Proving Temple's hypothesis for ¹Σg⁺, ³Σu⁺ and ¹Σu⁺ in B₂⁸⁺ at R = 2 bohr

Two electrons move in the continuum around fixed nuclei: B(1) and B(2) are a distance R apart, where R = 2. In atomic units Ĥ = h₁ + h₂ + 1/r₁₂, with h = −∇²/2 − 5/r_B(1) − 5/r_B(2). Energies omit the nuclear repulsion, 25/2 = 12.5. The point group is D∞h, of whose rotations about the z axis only multiples of 45° are used to sort the states. In each of the sectors ¹Σg⁺ (totally symmetric), ³Σu⁺ (transforming like z) and ¹Σu⁺, the levels are E₀ ≤ E₁ ≤ …, with each multiplet counted once. How much repulsion must a bound on E₁ keep for Temple's inequality to bound E₀?

Bounds are rounded outwards (lower ones and ρ down, upper ones up). Gaps and widths come from the printed numbers, and the gaps are rounded up.

For a normalized ψ of K symmetrized correlated Gaussians, λ = ⟨Ĥ⟩ is an upper bound and r = (Ĥ − λ)ψ is the residual. If λ < ρ ≤ E₁, then (Ĥ − E₀)(Ĥ − ρ) ≥ 0, which gives Temple's E₀ ≥ λ − ‖r‖²/(ρ − λ). Even with half its kinetic energy, h is certified to stay above −33. So with T the electrons' kinetic energy and any s > 0, Ĥ + c ≥ (T + s)/2 for c = 66 + s/2. Dividing the product by Ĥ + c discounts the residual's short wavelengths, and gives the weighted bound E₀ ≥ λ − μ(ρ + c)/(ρ − λ) for a certified μ ≥ 2⟨r|(T + s)⁻¹|r⟩. Both norms are rounded up far enough to cover the rounding of λ.

The states of h below −2.45 are counted by the eigenvalues above 1 of its Birman–Schwinger kernel. Expanding that in 1300 Sturmians, with a bound on the rest, shows that eigenvalue number 27 is at most 0.988, so there are only 26: 5×σg + 5×σu + 3×πu + 2×πg + δg + δu + φu. Gaussian orbitals |i⟩ approximate those, and 2×σg + πu + πg + 2×σu more, marked °, allow for correlation. Bounds on their residuals prove h ≥ Σ eᵢ|i⟩⟨i| − 2.45(1 − P), where P projects on all 34. These are the main ones used below, with their radius about the centre of charge and their e:

orbital | √⟨r²⟩ | e
1σg | 1.05 | −15.020
1σu | 1.05 | −15.003
2σg | 0.878 | −6.829
3σg | 1.8 | −5.119
3σu | 1.2 | −4.623
4σg | 2.0 | −3.614
5σu | 2.5 | −2.608
6σg° | 1.2 | −1.758
7σg° | 1.7 | −1.151
7σu° | 1.6 | −0.012

Without repulsion a configuration has its bare energy, the sum of its e. A state with an electron outside P is only known to lie above −15.020 − 2.45 = −17.470, a ceiling on every bound from these orbitals. Bazley's projection restores part of the repulsion: by Cauchy–Schwarz, 1/r₁₂ is at least the operator that is (Q r₁₂ Q)⁻¹ on a set Q of configurations and 0 elsewhere, so that replacement lowers every level. A bound is set either by an eigenvalue of the matrix inside Q or by something left outside. Q starts from the lowest two configurations. Each later step adds the lowest one outside if that holds the bound down, and otherwise the one that gains most at that step. The first few give a certificate: with their bare energies D on a diagonal and a rounded matrix M ≥ Q r₁₂ Q, completing squares in D + M⁻¹ − x leaves as many negative ones as there are eigenvalues below x. That is done with the exact M⁻¹ and shown rounded, without terms under 0.0005, and rounding M and x can leave it a little below the table's row for the same configurations. The conclusions use each table's last row, and not these short certificates. Each table also shows how far below λ the two bounds on E₀ fall with that ρ, rounded up.

¹Σg⁺ has 7·8/2 (σg⊗σg) + 7·8/2 (σu⊗σu) + 4·5/2 (πu⊗πu) + 3·4/2 (πg⊗πg) + 1·2/2 (δg⊗δg) + 1·2/2 (δu⊗δu) + 1·2/2 (φu⊗φu) = 75 configurations. With K = 64 (2.5 s), λ = −29.5077604, ‖r‖² = 3.81, s = 20, c = 76 and μ = 3.67×10⁻⁶.

added to Q | its bare energy | ρ set by | ρ | ρ − λ | Temple gap | weighted gap
nothing |  | (1σu)² | −30.006 | −0.4982396 | no bound | no bound
(1σg)² | −15.020 − 15.020 = −30.040 | Q's matrix | −29.227 | 0.2807604 | 13.6 | 0.0006115
(1σu)² | −15.003 − 15.003 = −30.006 | Q's matrix | −27.741 | 1.7667604 | 2.16 | 0.0001003
1σg 2σg | −15.020 − 6.829 = −21.849 | Q's matrix | −27.719 | 1.7887604 | 2.13 | 0.0000991
1σu 3σu | −15.003 − 4.623 = −19.626 | Q's matrix | −27.697 | 1.8107604 | 2.11 | 0.0000979
1σu 7σu° | −15.003 − 0.012 = −15.015 | Q's matrix | −27.677 | 1.8307604 | 2.09 | 0.0000969
1σg 7σg° | −15.020 − 1.151 = −16.171 | Q's matrix | −27.636 | 1.8717604 | 2.04 | 0.0000949
all 75 |  | Q's matrix | −27.354 | 2.1537604 | 1.77 | 0.0000829

In this order it takes one configuration to lift ρ above λ. For the first three, with x = −27.722:

rows of M | rows of M⁻¹, to four decimals | diagonal of D + M⁻¹ − x
1.230  −0.792  0.032 | 1.3931  0.9036  0.0641 | −0.9249
−0.792  1.231  −0.139 | 0.9036  1.4086  0.1321 | −0.8754
0.032  −0.139  1.263 | 0.0641  0.1321  0.8047 | 6.6777

The quadratic form is about 6.678(v₃ + 0.010v₁ + 0.020v₂)² − 0.925(v₁ − 0.975v₂)² + 0.0017v₂². Outside Q nothing is below 1σg 3σg at −20.139, so E₁ ≥ −27.722, against the table's −27.719.

³Σu⁺ has 7·7 (σg⊗σu) + 4·3 (πu⊗πg) + 1·1 (δg⊗δu) = 62 configurations. With K = 64 (3.2 s), λ = −29.5076066, ‖r‖² = 3.96, s = 20, c = 76 and μ = 2.31×10⁻⁶.

added to Q | its bare energy | ρ set by | ρ | ρ − λ | Temple gap | weighted gap
nothing |  | 1σu 2σg | −21.832 | 7.6756066 | 0.516 | 0.0000164
1σg 1σu | −15.020 − 15.003 = −30.023 | 1σu 2σg | −21.832 | 7.6756066 | 0.516 | 0.0000164
1σu 2σg | −15.003 − 6.829 = −21.832 | Q's matrix | −21.054 | 8.4536066 | 0.469 | 0.0000151
1σg 3σu | −15.020 − 4.623 = −19.643 | Q's matrix | −21.018 | 8.4896066 | 0.467 | 0.0000150
1σu 4σg | −15.003 − 3.614 = −18.617 | Q's matrix | −21.011 | 8.4966066 | 0.467 | 0.0000150
1σg 5σu | −15.020 − 2.608 = −17.628 | Q's matrix | −21.007 | 8.5006066 | 0.466 | 0.0000150
2σg 3σu | −6.829 − 4.623 = −11.452 | Q's matrix | −21.003 | 8.5046066 | 0.466 | 0.0000150
all 62 |  | Q's matrix | −20.973 | 8.5346066 | 0.464 | 0.0000149

Dropping the repulsion already gives ρ > λ. For the first three, with x = −21.019:

rows of M | rows of M⁻¹, to four decimals | diagonal of D + M⁻¹ − x
2.023  −0.121  0.111 | 0.4982  0.0387  −0.0283 | −8.5058
−0.121  1.293  −0.360 | 0.0387  0.8334  0.2026 | 0.0204
0.111  −0.360  1.460 | −0.0283  0.2026  0.7370 | 2.1130

The quadratic form is about −8.506(v₁ − 0.005v₂ + 0.003v₃)² + 2.113(v₃ + 0.096v₂)² + 0.0012v₂². Outside Q nothing is below 1σu 3σg at −20.122, so E₁ ≥ −21.019, against the table's −21.018.

¹Σu⁺ has 7·7 (σg⊗σu) + 4·3 (πu⊗πg) + 1·1 (δg⊗δu) = 62 configurations. With K = 128 (8.9 s), λ = −27.0477919, ‖r‖² = 2.77, s = 20, c = 76 and μ = 1.74×10⁻⁶.

added to Q | its bare energy | ρ set by | ρ | ρ − λ | Temple gap | weighted gap
nothing |  | 1σu 2σg | −21.832 | 5.2157919 | 0.532 | 0.0000181
1σg 1σu | −15.020 − 15.003 = −30.023 | 1σu 2σg | −21.832 | 5.2157919 | 0.532 | 0.0000181
1σu 2σg | −15.003 − 6.829 = −21.832 | Q's matrix | −21.028 | 6.0197919 | 0.461 | 0.0000159
1σg 3σu | −15.020 − 4.623 = −19.643 | Q's matrix | −20.977 | 6.0707919 | 0.457 | 0.0000158
1σu 4σg | −15.003 − 3.614 = −18.617 | Q's matrix | −20.968 | 6.0797919 | 0.456 | 0.0000158
1σg 5σu | −15.020 − 2.608 = −17.628 | Q's matrix | −20.962 | 6.0857919 | 0.456 | 0.0000158
1σu 6σg° | −15.003 − 1.758 = −16.761 | Q's matrix | −20.957 | 6.0907919 | 0.455 | 0.0000158
all 62 |  | Q's matrix | −20.916 | 6.1317919 | 0.452 | 0.0000157

Dropping the repulsion already gives ρ > λ. For the first three, with x = −20.979:

rows of M | rows of M⁻¹, to four decimals | diagonal of D + M⁻¹ − x
0.439  −0.076  −0.057 | 2.3282  0.1838  0.1426 | −6.7158
−0.076  1.262  −0.386 | 0.1838  0.8783  0.2448 | 0.0253
−0.057  −0.386  1.428 | 0.1426  0.2448  0.7721 | 2.1081

The quadratic form is about −6.716(v₁ − 0.027v₂ − 0.021v₃)² + 2.111(v₃ + 0.118v₂)² + 0.0011v₂². Outside Q nothing is below 1σu 3σg at −20.122, so E₁ ≥ −20.979, against the table's −20.977.

Below, E₀ is enclosed by λ and the smallest gap. Separate Ritz calculations bound E₁ from above. The width of E₀'s enclosure is given relative to the ionization energy (the ion's ground energy, from a separate trial function, less this level's upper bound: −15.014 + 29.507 = 14.493 for ¹Σg⁺, −15.014 + 29.507 = 14.493 for ³Σu⁺, −15.014 + 27.047 = 12.033 for ¹Σu⁺).

sector | leading configurations of E₀ → E₁ (uncertified) | E₀ | width | E₁ | E₁ − E₀
¹Σg⁺ | (1σg)² (50%) → (1σu)² (50%) | [−29.5078433, −29.5077604] | 0.00057% | [−27.354, −27.047] | [2.153, 2.461]
³Σu⁺ | 1σg 1σu (over 99%) → 1σu 2σg (98%) | [−29.5076215, −29.5076066] | 0.00010% | [−20.973, −20.953] | [8.534, 8.555]
¹Σu⁺ | 1σg 1σu (98%) → 1σu 2σg (96%) | [−27.0478076, −27.0477919] | 0.00013% | [−20.916, −20.873] | [6.131, 6.175]

The second Ritz value of ψ's Gaussians, −27.014 in ¹Σg⁺, −20.749 in ³Σu⁺ and −20.766 in ¹Σu⁺, is above E₁ and would be a false ρ. The lowest triplet is ³Σu⁺, as the same methods give ³Σg⁺ ≥ −20.994, ³Πu ≥ −20.170, ³Πg ≥ −20.153 and at least −18.184 in every other sector.